Raising a lower bound one three-body moment at a time: 6 electrons in 6 orbitals of the triplet [CH]=C([NH])N with its C1–C2 bond stretched to 2.80 Å

The triplet C₂H₄N₂ (SMILES [CH]=C([NH])N, with its heavy atoms numbered from the left), with its C1–C2 bond stretched from 1.38 to 2.80 Å. Bond lengths in Å: C2–N3 1.31; C1–H5 1.07. We keep 6 electrons in 6 localized ROHF/6-31G orbitals of the triplet, and freeze the other 24. Filled in the mean field: 1 = σ(C1–H5), 2 = sp(C1). Half filled: 3 = sp(C2) + sp(N3), 4 = p(C1). Empty: 5 = p′(C1), 6 = σ*(C1–H5).

Let a_p and b_p remove an up and a down electron from orbital p, and E_pq = a_p†a_q + b_p†b_q. Then H = Σ h_pq E_pq + ½ Σ (pq|rs) (E_pq E_rs − δ_qr E_ps) is defined by these rounded integrals, with h_pq = h_qp and (pq|rs) = (qp|rs) = (rs|pq). Any others are set to zero. That can drop small repulsion integrals. With that and the rounding, this H is only a model of the active space. Energies are in millihartree.
h11 = −2899, h22 = −2707, h33 = −1434, h44 = −2528, h55 = −2561, h66 = −1999, h12 = −204, h13 = −18, h15 = 1, h16 = −323, h23 = 124, h24 = 1, h25 = 54, h26 = −13, h35 = 160, h36 = 13, h46 = −1, h56 = 6
(11|11) = 699, (11|22) = 411, (11|33) = 181, (11|44) = 483, (11|55) = 492, (11|66) = 638, (22|22) = 622, (22|33) = 238, (22|44) = 536, (22|55) = 547, (22|66) = 438, (33|33) = 516, (33|44) = 209, (33|55) = 229, (33|66) = 185, (44|44) = 576, (44|55) = 528, (44|66) = 476, (55|55) = 602, (55|66) = 486, (66|66) = 631
(12|12) = 15, (13|13) = 2, (14|14) = 39, (15|15) = 40, (16|16) = 159, (23|23) = 16, (24|24) = 92, (25|25) = 92, (26|26) = 41, (34|34) = 2, (35|35) = 16, (36|36) = 2, (45|45) = 30, (46|46) = 26, (56|56) = 28
(11|12) = 25, (11|13) = 17, (11|15) = 3, (11|16) = −3, (11|23) = −33, (11|25) = −5, (11|26) = 58, (11|35) = −35, (11|36) = −16, (22|12) = −4, (22|13) = 5, (22|15) = 2, (22|16) = 112, (22|23) = −52, (22|25) = −10, (22|26) = −57, (22|35) = −37, (22|36) = 8, (22|56) = 3, (33|12) = −4, (33|13) = −13, (33|15) = −10, (33|16) = 22, (33|23) = 38, (33|25) = −21, (33|26) = −14, (33|35) = 51, (33|36) = 14, (44|12) = 27, (44|13) = 5, (44|16) = 110, (44|23) = −45, (44|25) = −8, (44|26) = 2, (44|35) = −37, (55|12) = 29, (55|13) = 4, (55|16) = 117, (55|23) = −43, (55|25) = −12, (55|26) = 3, (55|35) = −42, (66|12) = 13, (66|13) = 16, (66|15) = 3, (66|16) = −11, (66|23) = −36, (66|25) = −6, (66|26) = 41, (66|35) = −34, (66|36) = −14
(12|16) = 23, (12|26) = 18, (12|35) = −3, (12|36) = −2, (13|15) = −3, (13|16) = −7, (13|23) = −2, (13|25) = −2, (13|35) = −2, (13|56) = −3, (14|24) = 35, (14|34) = −4, (14|46) = 27, (15|23) = −6, (15|25) = 36, (15|35) = −5, (15|36) = −3, (15|56) = 29, (16|23) = −12, (16|25) = −3, (16|26) = −19, (16|35) = −10, (16|36) = 9, (16|56) = 2, (23|25) = −15, (23|26) = 6, (23|35) = 12, (23|56) = −3, (24|34) = −12, (24|45) = −2, (24|46) = 22, (25|26) = 2, (25|35) = −12, (25|36) = −2, (25|56) = 24, (26|36) = −7, (34|45) = −3, (34|46) = −3, (35|36) = 3, (35|56) = −2, (36|56) = −2

E₀ is the lowest energy of this finite-basis H for N↑ = 4 up and N↓ = 2 down electrons. Write u_p = a_p†a_p and d_p = b_p†b_p for the occupations. ⟨H⟩ is linear in the moments, the expectation values of normal-ordered products, which make up the reduced density matrices (RDMs). As H is real, we can take the state to be real, so that a product and its adjoint have the same moment. Minimizing ⟨H⟩ over all values of the moments that meet a chosen set of necessary conditions is a semidefinite program, and gives a lower bound (the variational 2-RDM method, or bootstrap).

The N-representability conditions that we impose are:
- Sum rules: ⟨(N↑ − 4)X⟩ = ⟨(N↓ − 2)X⟩ = 0, where X is 1, a_p†a_q or b_p†b_q.
- Products of occupations have the moments of some probability distribution over determinants. Any other moment has the box bounds ±0.5.
- The square O†O has ⟨O†O⟩ ≥ 0 for every real combination O of the operators in a chosen basis, so that their moment matrix ⟨A†B⟩ is positive semidefinite. It has a block for each way of changing N↑ and N↓: a†a (with b†b and 1), a†b, b†a, aa, ba, bb, a†a†, a†b†, b†b†, a, b, a† and b†. Complete blocks give the P (pair), Q (hole pair) and G (particle–hole) conditions.

This H is small enough to diagonalize, so we do that first. To make a trial state, we take the main kets of the exact lowest state, and optimize and round their amplitudes. This trial state, which we don't normalize, gives an upper bound. In its kets, pq creates the singlet pair a_p†b_q† + a_q†b_p†, pp creates a_p†b_p†, and a lone p creates a_p†.
ψ = 50|11 22 3 4⟩ + 40|11 23 4 5⟩ + 15|11 22 4 5⟩ − 15|22 35 1 4⟩ − 14|11 25 3 4⟩ − 13|11 33 2 4⟩ + 12|11 24 3 5⟩ − 10|15 22 3 4⟩ − 8|11 55 3 4⟩ + 5|22 33 1 4⟩ − 4|14 22 3 5⟩ − 4|22 66 3 4⟩ − 3|23 66 4 5⟩ − 2|15 23 4 6⟩ − |12 66 3 4⟩ + |15 26 3 4⟩ + |22 36 4 5⟩ − |22 66 4 5⟩ − |24 66 3 5⟩ + |25 66 3 4⟩ − |35 46 1 2⟩
Its energy is U ≈ −9348.196, and its correlation energy, counted from its first ket, is 43. The orbitals hold 1.93, 1.55, 0.99, 1.00, 0.52 and 0.01 electrons. By the gap we mean U minus the lower bound, and by a gain or loss a rise or fall of the lower bound.

Let T be a product that moves one or two electrons, and let Π project on a pattern of occupations of some spin orbitals that T leaves alone, its spectators. The Cauchy–Schwarz inequality gives |⟨ΠT⟩| ≤ √(⟨ΠT†T⟩⟨ΠTT†⟩), which is the condition from a 2×2 moment matrix. For T = a1†a2, say, T†T = u2(1 − u1) and TT† = u1(1 − u2). So the right side has the probabilities of the determinants that ΠT acts on and leads to, and our distribution gives both. With one spectator for a T that moves two electrons, or two for a T that moves one, the left sides for all the patterns share a single new three-body moment z: the average of T times the spectators' occupations. Each confines z to an interval, and if the intervals don't meet, the minimizer is ruled out.

We start with these operators in the basis:
Complete blocks: aa, ba, bb
The bound is then −10201.

At each step we add one three-body moment with its inequalities. A candidate's conflict is the highest lower end of its intervals minus the lowest upper end, which is never positive in a true state. We work it out for every new moment whose patterns can all occur. Where it is positive, we shortlist the moments with the largest conflicts, the best by a cheap score that uses ψ, and a few at random. We try each candidate by solving again, and keep the best. Those that we show or work through are picked afterwards: the winner, and a random sample of the others. Choices are made before rounding, and ties or very near ties are broken arbitrarily. Gains, losses and computed bounds follow from the rounded gaps, so a very small gain or loss shows as zero. Moments, matrix entries, weights and other diagnostics are each rounded from unrounded values, so they can disagree in the last digits, or show as zero when small. Numbers are computed in floating point unless they are called proved. Proved bounds are rounded outwards, and the windows between them come from the printed numbers. By the minimizer we mean the optimal moments, taken near their analytic centre if they aren't unique.

Step 1. The gap is 853. We try 19 candidates, and show 7.
The off-diagonal moments that lower the minimizer's energy most, relative to ψ, are ⟨a1†a2⟩ = 0.48 (0.02 in ψ; coefficient −408 in ⟨H⟩, counting every term with this moment), ⟨b1†b2⟩ = 0.30 (0.14 in ψ; coefficient −408 in ⟨H⟩), ⟨a2†b2†b4a4⟩ = −0.32 (0.00 in ψ; coefficient 184 in ⟨H⟩) and ⟨a2†b2†b5a5⟩ = −0.31 (−0.07 in ψ; coefficient 184 in ⟨H⟩).
The minimizer's likeliest determinants have these probabilities (and in ψ): u1u2u3u4d1d2 0.21 (0.46), u1u2u3u5d1d2 0.14 (0.0000), u1u2u3u4d1d4 0.10 (0.0000), u1u2u3u5d1d5 0.10 (0.0000), u1u2u3u5d2d5 0.086 (0.0000), u1u2u3u5d1d3 0.083 (0.0000), u1u2u3u4d2d4 0.081 (0.0000).
(a) Take T = a1†a3 and z = ⟨d1d2T⟩. The minimizer has ⟨T⟩ = −0.08 (−0.02 in ψ; coefficient −36 in ⟨H⟩), ⟨d1T⟩ = −0.50 (−0.02 in ψ; coefficient 34 in ⟨H⟩) and ⟨d2T⟩ = 0.50 (−0.02 in ψ; coefficient 10 in ⟨H⟩).
For d1 = 1 and d2 = 1, |z| ≤ √(0 × 0) = 0.00.
For d1 = 1 and d2 = 0, |⟨d1T⟩ − z| ≤ √(0.0014 × 0.040) = 0.01, so −0.51 ≤ z ≤ −0.49.
For d1 = 0 and d2 = 1, |⟨d2T⟩ − z| ≤ √(0 × 0.069) = 0.00, so 0.50 ≤ z ≤ 0.50.
For d1 = 0 and d2 = 0, |⟨T⟩ − ⟨d1T⟩ − ⟨d2T⟩ + z| ≤ √(0 × 0.011) = 0.00, so 0.08 ≤ z ≤ 0.08.
The conflict is 0.99, and adding z gains 12.
(b) Take T = b1†b2 and z = ⟨u1d4T⟩. The minimizer has ⟨T⟩ = 0.30 (0.14 in ψ; coefficient −408 in ⟨H⟩), ⟨u1T⟩ = −0.42 (0.14 in ψ; coefficient 50 in ⟨H⟩) and ⟨d4T⟩ = 0.09 (0.01 in ψ; coefficient −16 in ⟨H⟩).
For u1 = 1 and d4 = 1, |z| ≤ √(0.081 × 0.10) = 0.09.
For u1 = 1 and d4 = 0, |⟨u1T⟩ − z| ≤ √(0.182 × 0.24) = 0.21, so −0.63 ≤ z ≤ −0.21.
For u1 = 0 and d4 = 1, |⟨d4T⟩ − z| ≤ √(0 × 0) = 0.00, so 0.09 ≤ z ≤ 0.09.
For u1 = 0 and d4 = 0, |⟨T⟩ − ⟨u1T⟩ − ⟨d4T⟩ + z| ≤ √(0 × 0.0014) = 0.00, so −0.63 ≤ z ≤ −0.63.
The conflict is 0.72, and adding z gains 29.
Other candidates:
T | spectators | conflict | gain
a1†a2 | u4, d1 | 0.64 | 172
a1†a2 | u6, d1 | 0.68 | 194
b1†b2 | u1, u4 | 0.72 | 29
b1†b2 | u1, u6 | 0.72 | 32
b1†b2 | u1, d3 | 0.72 | 29
We keep T = a1†a2 with spectators u6 and d1.

Step 2. The gap is 659. We try 17 candidates, and show 10.
(a) Take T = b1†b2 and z = ⟨u1u4T⟩. The minimizer has ⟨T⟩ = 0.25 (0.14 in ψ; coefficient −408 in ⟨H⟩), ⟨u1T⟩ = −0.50 (0.14 in ψ; coefficient 50 in ⟨H⟩) and ⟨u4T⟩ = 0.21 (0.13 in ψ; coefficient 54 in ⟨H⟩).
For u1 = 1 and u4 = 1, |z| ≤ √(0.049 × 0.070) = 0.06.
For u1 = 1 and u4 = 0, |⟨u1T⟩ − z| ≤ √(0.156 × 0.25) = 0.20, so −0.70 ≤ z ≤ −0.30.
For u1 = 0 and u4 = 1, |⟨u4T⟩ − z| ≤ √(0 × 0.00022) = 0.00, so 0.21 ≤ z ≤ 0.21.
For u1 = 0 and u4 = 0, |⟨T⟩ − ⟨u1T⟩ − ⟨u4T⟩ + z| ≤ √(0 × 0) = 0.00, so −0.54 ≤ z ≤ −0.54.
The conflict is 0.75, and adding z gains 28.
(b) Take T = b2†b6 and z = ⟨u1u3T⟩. The minimizer has ⟨T⟩ = −0.02 (−0.003 in ψ; coefficient −26 in ⟨H⟩), ⟨u1T⟩ = −0.21 (0.00 in ψ; coefficient 116 in ⟨H⟩) and ⟨u3T⟩ = 0.17 (0.00 in ψ; coefficient −28 in ⟨H⟩).
For u1 = 1 and u3 = 1, |z| ≤ √(0.026 × 0.58) = 0.12.
For u1 = 1 and u3 = 0, |⟨u1T⟩ − z| ≤ √(0.0072 × 0.055) = 0.02, so −0.23 ≤ z ≤ −0.19.
For u1 = 0 and u3 = 1, |⟨u3T⟩ − z| ≤ √(0.0012 × 0) = 0.00, so 0.17 ≤ z ≤ 0.17.
For u1 = 0 and u3 = 0, |⟨T⟩ − ⟨u1T⟩ − ⟨u3T⟩ + z| ≤ √(0 × 0) = 0.00, so −0.02 ≤ z ≤ −0.02.
The conflict is 0.36, and adding z gains 24.
Other candidates:
T | spectators | conflict | gain
a1†a2 | u3, d2 | 0.77 | 15
a1†a5 | u3, d2 | 0.56 | 11
a1†a6 | u3, d2 | 0.57 | 44
a2†a5 | u3, d1 | 0.94 | 34
b1†b2 | u1, u5 | 0.75 | 31
b1†b2 | u1, d3 | 0.75 | 28
b1†b2 | u1, d4 | 0.75 | 28
b1†b2 | u1, d6 | 0.75 | 28
We keep T = a1†a6 with spectators u3 and d2.

Step 3. The gap is 615. We try 16 candidates, and show 7.
Off the diagonal, the energy is lowered most by ⟨a2†b2†b4a4⟩ = −0.28 (0.00 in ψ; coefficient 184 in ⟨H⟩), ⟨a2†b2†b5a5⟩ = −0.35 (−0.07 in ψ; coefficient 184 in ⟨H⟩), ⟨d2a2†a3⟩ = 0.49 (0.04 in ψ; coefficient −104 in ⟨H⟩) and ⟨a1†b1†b6a6⟩ = −0.21 (−0.07 in ψ; coefficient 318 in ⟨H⟩).
(a) Take T = a2†a5 and z = ⟨u3d1T⟩. The minimizer has ⟨T⟩ = 0.02 (0.15 in ψ; coefficient 108 in ⟨H⟩), ⟨u3T⟩ = 0.50 (0.15 in ψ; coefficient −66 in ⟨H⟩) and ⟨d1T⟩ = −0.39 (0.15 in ψ; coefficient −10 in ⟨H⟩).
For u3 = 1 and d1 = 1, |z| ≤ √(0.0055 × 0.30) = 0.04.
For u3 = 1 and d1 = 0, |⟨u3T⟩ − z| ≤ √(0.0047 × 0.085) = 0.02, so 0.48 ≤ z ≤ 0.52.
For u3 = 0 and d1 = 1, |⟨d1T⟩ − z| ≤ √(0 × 0) = 0.00, so −0.39 ≤ z ≤ −0.39.
For u3 = 0 and d1 = 0, |⟨T⟩ − ⟨u3T⟩ − ⟨d1T⟩ + z| ≤ √(0 × 0) = 0.00, so 0.09 ≤ z ≤ 0.09.
The conflict is 0.87, and adding z gains 31.
(b) Take T = b1†b2 and z = ⟨u1d5T⟩. The minimizer has ⟨T⟩ = 0.25 (0.14 in ψ; coefficient −408 in ⟨H⟩), ⟨u1T⟩ = −0.50 (0.14 in ψ; coefficient 50 in ⟨H⟩) and ⟨d5T⟩ = 0.10 (0.01 in ψ; coefficient −14 in ⟨H⟩).
For u1 = 1 and d5 = 1, |z| ≤ √(0.080 × 0.13) = 0.10.
For u1 = 1 and d5 = 0, |⟨u1T⟩ − z| ≤ √(0.116 × 0.20) = 0.15, so −0.65 ≤ z ≤ −0.35.
For u1 = 0 and d5 = 1, |⟨d5T⟩ − z| ≤ √(0 × 0) = 0.00, so 0.10 ≤ z ≤ 0.10.
For u1 = 0 and d5 = 0, |⟨T⟩ − ⟨u1T⟩ − ⟨d5T⟩ + z| ≤ √(0.0026 × 0.012) = 0.01, so −0.66 ≤ z ≤ −0.64.
The conflict is 0.74, and adding z gains 23.
Other candidates:
T | spectators | conflict | gain
a2†a5 | d5, d6 | 0.066 | 1
a3†a5 | u2, d2 | 0.57 | 8
b1†b2 | u1, u3 | 1.0 | 30
b1†b2 | u1, u5 | 0.75 | 24
b1†b2 | u1, d6 | 0.75 | 23
We keep T = a2†a5 with spectators u3 and d1.

Step 4. The gap is 584. We try 15 candidates, and show 6.
The minimizer's likeliest determinants have these probabilities (and in ψ): u1u2u3u4d1d2 0.30 (0.46), u1u2u3u5d1d5 0.14 (0.0000), u1u2u3u5d1d2 0.12 (0.0000), u1u2u3u4d1d4 0.10 (0.0000), u1u2u3u5d1d3 0.089 (0.0000), u1u2u3u5d2d5 0.078 (0.0000), u1u2u3u4d2d4 0.054 (0.0000).
(a) Take T = a3†a5 and z = ⟨u2d5T⟩. The minimizer has ⟨T⟩ = −0.08 (−0.25 in ψ; coefficient 320 in ⟨H⟩), ⟨u2T⟩ = −0.50 (−0.25 in ψ; coefficient −44 in ⟨H⟩) and ⟨d5T⟩ = −0.17 (0.00 in ψ; coefficient −84 in ⟨H⟩).
For u2 = 1 and d5 = 1, |z| ≤ √(0 × 0.0088) = 0.00.
For u2 = 1 and d5 = 0, |⟨u2T⟩ − z| ≤ √(0.038 × 0.50) = 0.14, so −0.64 ≤ z ≤ −0.36.
For u2 = 0 and d5 = 1, |⟨d5T⟩ − z| ≤ √(0 × 0) = 0.00, so −0.17 ≤ z ≤ −0.17.
For u2 = 0 and d5 = 0, |⟨T⟩ − ⟨u2T⟩ − ⟨d5T⟩ + z| ≤ √(0 × 0) = 0.00, so −0.59 ≤ z ≤ −0.59.
The conflict is 0.59, and adding z gains 11.
(b) Take T = b1†b2 and z = ⟨u2u4T⟩. The minimizer has ⟨T⟩ = 0.26 (0.14 in ψ; coefficient −408 in ⟨H⟩), ⟨u2T⟩ = 0.50 (0.14 in ψ; coefficient −8 in ⟨H⟩) and ⟨u4T⟩ = 0.39 (0.13 in ψ; coefficient 54 in ⟨H⟩).
For u2 = 1 and u4 = 1, |z| ≤ √(0.076 × 0.11) = 0.09.
For u2 = 1 and u4 = 0, |⟨u2T⟩ − z| ≤ √(0.128 × 0.24) = 0.18, so 0.32 ≤ z ≤ 0.68.
For u2 = 0 and u4 = 1, |⟨u4T⟩ − z| ≤ √(0 × 0.00025) = 0.00, so 0.39 ≤ z ≤ 0.39.
For u2 = 0 and u4 = 0, |⟨T⟩ − ⟨u2T⟩ − ⟨u4T⟩ + z| ≤ √(0.0025 × 0.0047) = 0.00, so 0.63 ≤ z ≤ 0.63.
The conflict is 0.54, and adding z gains 13.
Other candidates:
T | spectators | conflict | gain
b1†b2 | u1, u3 | 1.0 | 30
b1†b2 | u1, u4 | 0.75 | 25
b1†b2 | u1, d4 | 0.76 | 25
b1†b2 | u3, u4 | 0.55 | 18
We keep T = b1†b2 with spectators u1 and u3.

Step 5. The gap is 554. We try 21 candidates, and show 8.
Off the diagonal, the energy is lowered most by ⟨b1†b2⟩ = 0.30 (0.14 in ψ; coefficient −408 in ⟨H⟩), ⟨a2†b2†b4a4⟩ = −0.33 (0.00 in ψ; coefficient 184 in ⟨H⟩), ⟨a2†b2†b5a5⟩ = −0.40 (−0.07 in ψ; coefficient 184 in ⟨H⟩) and ⟨b2†b3⟩ = 0.05 (0.23 in ψ; coefficient 248 in ⟨H⟩).
Take T = a2†a3 and z = ⟨d4d6T⟩. The minimizer has ⟨T⟩ = 0.38 (0.04 in ψ; coefficient 248 in ⟨H⟩), ⟨d4T⟩ = −0.15 (0.00 in ψ; coefficient −90 in ⟨H⟩) and ⟨d6T⟩ = −0.01 (0.000 in ψ; coefficient −72 in ⟨H⟩).
For d4 = 1 and d6 = 1, |z| ≤ √(0 × 0) = 0.00.
For d4 = 1 and d6 = 0, |⟨d4T⟩ − z| ≤ √(0.00089 × 0.00019) = 0.00, so −0.15 ≤ z ≤ −0.15.
For d4 = 0 and d6 = 1, |⟨d6T⟩ − z| ≤ √(0.011 × 0) = 0.00, so −0.01 ≤ z ≤ −0.01.
For d4 = 0 and d6 = 0, |⟨T⟩ − ⟨d4T⟩ − ⟨d6T⟩ + z| ≤ √(0.010 × 0.016) = 0.01, so −0.55 ≤ z ≤ −0.53.
The conflict is 0.53, and adding z gains 16.
Other candidates:
T | spectators | conflict | gain
a1†a3 | d1, d2 | 0.65 | 10
a2†a3 | u1, d2 | 0.55 | 16
a2†a3 | u1, d3 | 0.58 | 18
a2†a3 | u6, d4 | 0.51 | 16
a3†a5 | u2, d1 | 0.51 | 8
a3†a5 | u2, d3 | 0.50 | 10
b2†b5 | u1, u3 | 0.70 | 20
We keep T = b2†b5 with spectators u1 and u3.

Step 6. The gap is 534. We try 19 candidates, and show 8.
(a) Take T = a2†a3 and z = ⟨u1d5T⟩. The minimizer has ⟨T⟩ = 0.34 (0.04 in ψ; coefficient 248 in ⟨H⟩), ⟨u1T⟩ = 0.50 (0.04 in ψ; coefficient −66 in ⟨H⟩) and ⟨d5T⟩ = 0.01 (0.000 in ψ; coefficient −86 in ⟨H⟩).
For u1 = 1 and d5 = 1, |z| ≤ √(0.0033 × 0.0051) = 0.00.
For u1 = 1 and d5 = 0, |⟨u1T⟩ − z| ≤ √(0.012 × 0.060) = 0.03, so 0.47 ≤ z ≤ 0.53.
For u1 = 0 and d5 = 1, |⟨d5T⟩ − z| ≤ √(0 × 0.00035) = 0.00, so 0.01 ≤ z ≤ 0.01.
For u1 = 0 and d5 = 0, |⟨T⟩ − ⟨u1T⟩ − ⟨d5T⟩ + z| ≤ √(0 × 0.0026) = 0.00, so 0.17 ≤ z ≤ 0.17.
The conflict is 0.47, and adding z gains 9.
(b) Take T = a1†b2†b4a3 and z = ⟨u2T⟩. The minimizer has ⟨T⟩ = 0.056 (0.00 in ψ; coefficient 0 in ⟨H⟩).
For u2 = 1, |z| ≤ √(0.00080 × 0.042) = 0.006.
For u2 = 0, |⟨T⟩ − z| ≤ √(0 × 0) = 0.000, so 0.056 ≤ z ≤ 0.056.
The conflict is 0.050, and adding z gains 0.
Other candidates:
T | spectators | conflict | gain
a2†a3 | d1, d3 | 0.54 | 16
a2†a4 | u3, d1 | 0.68 | 0
a3†a4 | u1, d1 | 0.71 | 0
a3†a5 | u2, d1 | 0.62 | 7
a3†a5 | u2, d3 | 0.50 | 10
a3†a5 | u2, d5 | 0.53 | 8
We keep T = a2†a3 with spectators d1 and d3.

Step 7. The gap is 518. We try 17 candidates, and show 9.
Off the diagonal, the energy is lowered most by ⟨a2†b2†b4a4⟩ = −0.34 (0.00 in ψ; coefficient 184 in ⟨H⟩), ⟨b1†b2⟩ = 0.29 (0.14 in ψ; coefficient −408 in ⟨H⟩), ⟨a2†b2†b5a5⟩ = −0.37 (−0.07 in ψ; coefficient 184 in ⟨H⟩) and ⟨a2†b4†b2a4⟩ = −0.26 (−0.03 in ψ; coefficient 184 in ⟨H⟩).
The minimizer's likeliest determinants have these probabilities (and in ψ): u1u2u3u4d1d2 0.24 (0.46), u1u2u3u5d1d5 0.17 (0.0000), u1u2u3u4d1d4 0.14 (0.0000), u1u2u3u5d1d2 0.11 (0.0000), u1u2u3u5d2d5 0.082 (0.0000), u1u2u3u4d2d4 0.071 (0.0000), u1u2u3u5d1d3 0.043 (0.0000).
(a) Take T = a3†a5 and z = ⟨u2d1T⟩. The minimizer has ⟨T⟩ = −0.04 (−0.25 in ψ; coefficient 320 in ⟨H⟩), ⟨u2T⟩ = −0.50 (−0.25 in ψ; coefficient −44 in ⟨H⟩) and ⟨d1T⟩ = 0.38 (−0.23 in ψ; coefficient −70 in ⟨H⟩).
For u2 = 1 and d1 = 1, |z| ≤ √(0.016 × 0.41) = 0.08.
For u2 = 1 and d1 = 0, |⟨u2T⟩ − z| ≤ √(0.037 × 0.10) = 0.06, so −0.56 ≤ z ≤ −0.44.
For u2 = 0 and d1 = 1, |⟨d1T⟩ − z| ≤ √(0.000007 × 0) = 0.00, so 0.38 ≤ z ≤ 0.38.
For u2 = 0 and d1 = 0, |⟨T⟩ − ⟨u2T⟩ − ⟨d1T⟩ + z| ≤ √(0.00011 × 0) = 0.00, so −0.08 ≤ z ≤ −0.08.
The conflict is 0.82, and adding z gains 11.
(b) Take T = b1†b2 and z = ⟨u2u5T⟩. The minimizer has ⟨T⟩ = 0.29 (0.14 in ψ; coefficient −408 in ⟨H⟩), ⟨u2T⟩ = 0.48 (0.14 in ψ; coefficient −8 in ⟨H⟩) and ⟨u5T⟩ = −0.15 (0.12 in ψ; coefficient 58 in ⟨H⟩).
For u2 = 1 and u5 = 1, |z| ≤ √(0.116 × 0.23) = 0.16.
For u2 = 1 and u5 = 0, |⟨u2T⟩ − z| ≤ √(0.104 × 0.15) = 0.12, so 0.36 ≤ z ≤ 0.60.
For u2 = 0 and u5 = 1, |⟨u5T⟩ − z| ≤ √(0.0052 × 0.00067) = 0.00, so −0.15 ≤ z ≤ −0.15.
For u2 = 0 and u5 = 0, |⟨T⟩ − ⟨u2T⟩ − ⟨u5T⟩ + z| ≤ √(0 × 0) = 0.00, so 0.04 ≤ z ≤ 0.04.
The conflict is 0.51, and adding z gains 2.
Other candidates:
T | spectators | conflict | gain
a1†a2 | u4, d5 | 0.59 | 3
a2†a4 | u1, d1 | 0.66 | 0
a3†a5 | u1, d1 | 0.65 | 5
a3†a5 | u2, d2 | 0.61 | 10
a3†a5 | u2, d3 | 0.50 | 8
a3†a5 | u2, d6 | 0.47 | 8
a2†b1†b2a4 | d6 | 0.37 | 0
We keep T = a3†a5 with spectators u2 and d1.

Step 8. The gap is 507. We try 20 candidates, and show 10.
(a) Take T = a1†a2 and z = ⟨u4d6T⟩. The minimizer has ⟨T⟩ = 0.02 (0.016 in ψ; coefficient −408 in ⟨H⟩), ⟨u4T⟩ = 0.40 (0.02 in ψ; coefficient −16 in ⟨H⟩) and ⟨d6T⟩ = 0.00 (0.001 in ψ; coefficient 26 in ⟨H⟩).
For u4 = 1 and d6 = 1, |z| ≤ √(0.0065 × 0) = 0.00.
For u4 = 1 and d6 = 0, |⟨u4T⟩ − z| ≤ √(0.0044 × 0.000043) = 0.00, so 0.40 ≤ z ≤ 0.40.
For u4 = 0 and d6 = 1, |⟨d6T⟩ − z| ≤ √(0.010 × 0.0054) = 0.01, so −0.01 ≤ z ≤ 0.01.
For u4 = 0 and d6 = 0, |⟨T⟩ − ⟨u4T⟩ − ⟨d6T⟩ + z| ≤ √(0 × 0.015) = 0.00, so 0.38 ≤ z ≤ 0.38.
The conflict is 0.40, and adding z gains 3.
(b) Take T = a1†a3 and z = ⟨u4d1T⟩. The minimizer has ⟨T⟩ = −0.34 (−0.02 in ψ; coefficient −36 in ⟨H⟩), ⟨u4T⟩ = −0.49 (−0.02 in ψ; coefficient 18 in ⟨H⟩) and ⟨d1T⟩ = −0.50 (−0.02 in ψ; coefficient 34 in ⟨H⟩).
For u4 = 1 and d1 = 1, |z| ≤ √(0.0032 × 0.020) = 0.01.
For u4 = 1 and d1 = 0, |⟨u4T⟩ − z| ≤ √(0.0047 × 0.022) = 0.01, so −0.50 ≤ z ≤ −0.48.
For u4 = 0 and d1 = 1, |⟨d1T⟩ − z| ≤ √(0.010 × 0) = 0.00, so −0.50 ≤ z ≤ −0.50.
For u4 = 0 and d1 = 0, |⟨T⟩ − ⟨u4T⟩ − ⟨d1T⟩ + z| ≤ √(0.000036 × 0.021) = 0.00, so −0.65 ≤ z ≤ −0.65.
The conflict is 0.64, and adding z gains 13.
Other candidates:
T | spectators | conflict | gain
a1†a2 | u3, d5 | 0.51 | 5
a1†a2 | u4, d1 | 0.40 | 2
a1†a2 | u4, d2 | 0.45 | 3
a1†a2 | u4, d3 | 0.41 | 2
a1†a2 | u4, d5 | 0.57 | 3
a2†a4 | u1, d1 | 0.63 | 1
a1†b1†b6a6 | d4 | 0.14 | 8
a4†b5†b1a6 | u5 | 0.0021 | 0
We keep T = a1†a3 with spectators u4 and d1.

With 8 three-body moments, the bound is −9842 and the gap is 494. We stop here, because our limited search finds no candidate that gains much, though a wider one might. This is what each of the earlier moments is now worth:
T | spectators | gain when added | loss if removed now
a1†a2 | u6, d1 | 194 | 224
a1†a6 | u3, d2 | 44 | 25
a2†a5 | u3, d1 | 31 | 23
b1†b2 | u1, u3 | 30 | 35
b2†b5 | u1, u3 | 20 | 19
a2†a3 | d1, d3 | 16 | 25
a3†a5 | u2, d1 | 11 | 14
For comparison, complete P, Q and G conditions with our distribution over determinants but none of these inequalities would leave a gap of 14.77. Adding the T1 and T2 conditions as well, ⟨O†O + OO†⟩ ≥ 0 for every cubic O, would leave 6.29.

The sum-of-squares certificate for the conditions that we chose, rounded to rational numbers and verified in exact arithmetic, proves E₀ ≥ −9842.

With the trial state, we have proved −9842 ≤ E₀ ≤ −9348, a window of 494, or 11 times ψ's correlation energy. Our earlier diagonalization gave E₀ ≈ −9354, so the lower bound is off by 488 and the upper by 6.